Classical Heisenberg spins on the maple-leaf lattice, with J₁, J₁′, J₁″ and J₂″

The infinite maple-leaf lattice consists of the integer points (x, y) with x + 3y not divisible by 7, with metric R² = x² + xy + y². Each site has a classical unit vector S in three dimensions, and H = Σ J Sᵢ·Sⱼ, counting each pair once, with couplings labelled by symmetry class.

class | R² | example | pairs per site
1 | 1 | (1,0) to (2,0) | 1
1′ | 1 | (1,0) to (0,1) | 1
1″ | 1 | (0,1) to (1,1) | 1/2
2″ | 3 | (1,0) to (0,2) | 1/2

Bound the ground-state energy per site, E₀, for (J₁, J₁′, J₁″, J₂″) = (−20, 20, −21, −3), (12, 2, 7, 1), (4, −2, −4, 1) and (−4, −1, −3, 2).

Decimal bounds are rounded outwards (lower ones down, upper ones up). The field that saturates the spins is rounded up, and gaps come from the printed bounds.

The Luttinger–Tisza method relaxes |S| = 1 on every site to ⟨|S|²⟩ = 1 on average. The energy is then a quadratic form in Fourier modes, so E₀ ≥ min λ(k), where λ is the lowest eigenvalue of Λ = ½ Σ J e^(ik·r), summed over the separations r from one sublattice to another. Here k·r = ux + vy, and the sublattices are those of (0,1), (0,2), (2,0), (2,1), (1,0) and (1,1). The nonzero upper entries are
Λ₁₂ = Λ₅₆ = (1/2)J₁ e^(iv)
Λ₁₃ = Λ₄₆ = (1/2)J₁′ e^(−iu)
Λ₁₄ = Λ₃₆ = (1/2)J₁ e^(i(−u+v))
Λ₁₅ = Λ₂₆ = (1/2)J₁′ e^(i(u−v))
Λ₁₆ = (1/2)J₁″ e^(iu) + (1/2)J₂″ e^(i(−2u+v))
Λ₂₃ = Λ₄₅ = (1/2)J₁′ e^(iv)
Λ₂₄ = Λ₃₅ = (1/2)J₁ e^(−iu)
Λ₂₅ = (1/2)J₁″ e^(i(−u+v)) + (1/2)J₂″ e^(i(u−2v))
Λ₃₄ = (1/2)J₁″ e^(iv) + (1/2)J₂″ e^(i(−u−v))

Symmetric points of the zone, with some exact eigenvalues, are:
k₁ = (0°, 0°): (2J₁ − 2J₁′ − J₁″ − J₂″)/2, (J₁′ − J₁ − J₁″ − J₂″)/2 (×2), (J₁″ + J₂″ − J₁ − J₁′)/2 (×2), (2J₁ + 2J₁′ + J₁″ + J₂″)/2
k₂ = (51.4°, −25.7°)
k₃ = (85.7°, 17.1°)

For (−20, 20, −21, −3), in terms of each class's mean C = ⟨Sᵢ·Sⱼ⟩, the energy per site is E = −20C₁ + 20C₁′ − (21/2)C₁″ − (3/2)C₂″ ≥ −52. A squared sum of the spins a, b, c, … of a cluster is never negative, and averaging it over the cluster's symmetry images constrains these means. Brackets give the classes of its pairs. Elaborate squares can do better than simple ones, but are listed only where they match the best bound from λ.
On the equilateral triangle a (1,0), b (0,1), c (1,1) [ac in class 1; ab in 1′; bc in 1″], L₁ = ⟨|a + b − c|²⟩ = 3 − 2C₁ + 2C₁′ − 2C₁″ ≥ 0.
On the rhombus a (1,0), b (0,1), c (1,1), d (0,2) [ac, bd in 1; ab, cd in 1′; bc in 1″; ad in 2″], ⟨|a + b − c − d|²⟩ = 4 − 4C₁ + 4C₁′ − 2C₁″ − 2C₂″, so L₂ = 2 − 2C₁ + 2C₁′ − C₁″ − C₂″ ≥ 0. So E + 57/2 = (1/2)L₁ + (19/2)L₂ + 8(1 + C₂″) ≥ 0.
In floating point, λ = −28, −24.9193, −22.3710 at the symmetric points. The least found is −28.0476, at k = (18.4°, 5.4°). A grid of N steps along each reciprocal period misses at most B(2π/N)²/8, where B sums bounds on Λ's second derivatives in those phases. With B = 619/49, the grids N = 8, 64, 8192 (refined only where needed, in interval arithmetic) have the least λ = −28.0474, −28.0476, −28.0476, and so prove E₀ ≥ −29.03, −28.063, −28.0477, in 7 s.
Coplanar spins at azimuth k·r + φ on the site at r (one φ for each sublattice), with k = (15°, 3°), φ = (0°, 18°, −176.3°, 22.5°, −171.8°, −153.9°), all at polar angle 90° (as whenever none is given), have C = (0.96685, −0.96662, −0.87018, −0.99989) and E ≤ −28.0326. So −28.0477 ≤ E₀ ≤ −28.0326. Relative to the size of the upper bound, the gaps were 85% (bonds), 1.7% (squares) and 0.054% (Luttinger–Tisza). The lower bound used only ⟨|S|²⟩ = 1, so it holds for every mode. The uniform mode has eigenvalue −12, so at magnetization M, E ≥ −28.0477 + 16.0477M², and a field h ≥ 32.10, which adds −hM, saturates the spins.

For (12, 2, 7, 1), E = 12C₁ + 2C₁′ + (7/2)C₁″ + (1/2)C₂″ ≥ −18.
On (1,0), (2,0), (1,1) [all pairs in class 1], ⟨|a + b + c|²⟩ = 3 + 6C₁, so L₃ = 1 + 2C₁ ≥ 0.
On the sites of L₂, ⟨|a + 2b + 2c + d|²⟩ = 10 + 8C₁ + 8C₁′ + 8C₁″ + 2C₂″, so L₄ = 5 + 4C₁ + 4C₁′ + 4C₁″ + C₂″ ≥ 0. So E + 9 = 5L₃ + (1/2)L₄ + (3/2)(1 + C₁″) ≥ 0.
Here λ = −9, −8.7369, −8.5981 at the symmetric points. The least found is −9, at k₁.
Coplanar spins with k = (0°, 0°), φ = (0°, −120°, −60°, 120°, 60°, 180°) have C = (−1/2, 1/2, −1, −1) and E = −9. So E₀ = −9. The gaps were 100% (bonds) and 0 (squares).

For (4, −2, −4, 1), E = 4C₁ − 2C₁′ − 2C₁″ + (1/2)C₂″ ≥ −17/2.
On the sites of L₁, L₅ = ⟨|a − b + c|²⟩ = 3 + 2C₁ − 2C₁′ − 2C₁″ ≥ 0. So E + 9/2 = L₃ + L₅ + (1/2)(1 + C₂″) ≥ 0.
Here λ = −5/2, −4.1591, −9/2 at the symmetric points. The least found is −9/2, at k₃.
Coplanar spins with k = (85.7°, 17.1°), φ = (0°, 102.9°, 25.7°, −51.4°, −128.6°, −25.7°) have C = (−1/2, 0.499496, 0.500504, −0.999999) and E ≤ −4.4999. So −9/2 ≤ E₀ ≤ −4.4999. The gaps were 89% (bonds) and 0.0022% (squares, at the level of rounding).

For (−4, −1, −3, 2), E = −4C₁ − C₁′ − (3/2)C₁″ + C₂″ ≥ −15/2.
On the sites of L₁, ⟨|2c − a − b|²⟩ = 6 − 4C₁ + 2C₁′ − 4C₁″, so L₆ = 3 − 2C₁ + C₁′ − 2C₁″ ≥ 0.
On (1,0), (0,1), (0,2) [bc in 1; ab in 1′; ac in 2″], ⟨|3b − a − 2c|²⟩ = 14 − 12C₁ − 6C₁′ + 4C₂″, so L₇ = 7 − 6C₁ − 3C₁′ + 2C₂″ ≥ 0. So E + 11/2 = (1/2)L₆ + (1/2)L₇ + (1/2)(1 − C₁″) ≥ 0.
Here λ = −11/2, −5.1372, −4.7749 at the symmetric points. The least found is −11/2, at k₁.
Collinear spins with k = (0°, 0°), φ = (0°, 0°, 0°, 0°, 0°, 0°) have C = (1, 1, 1, 1) and E = −11/2. So E₀ = −11/2. The gaps were 36% (bonds) and 0 (squares).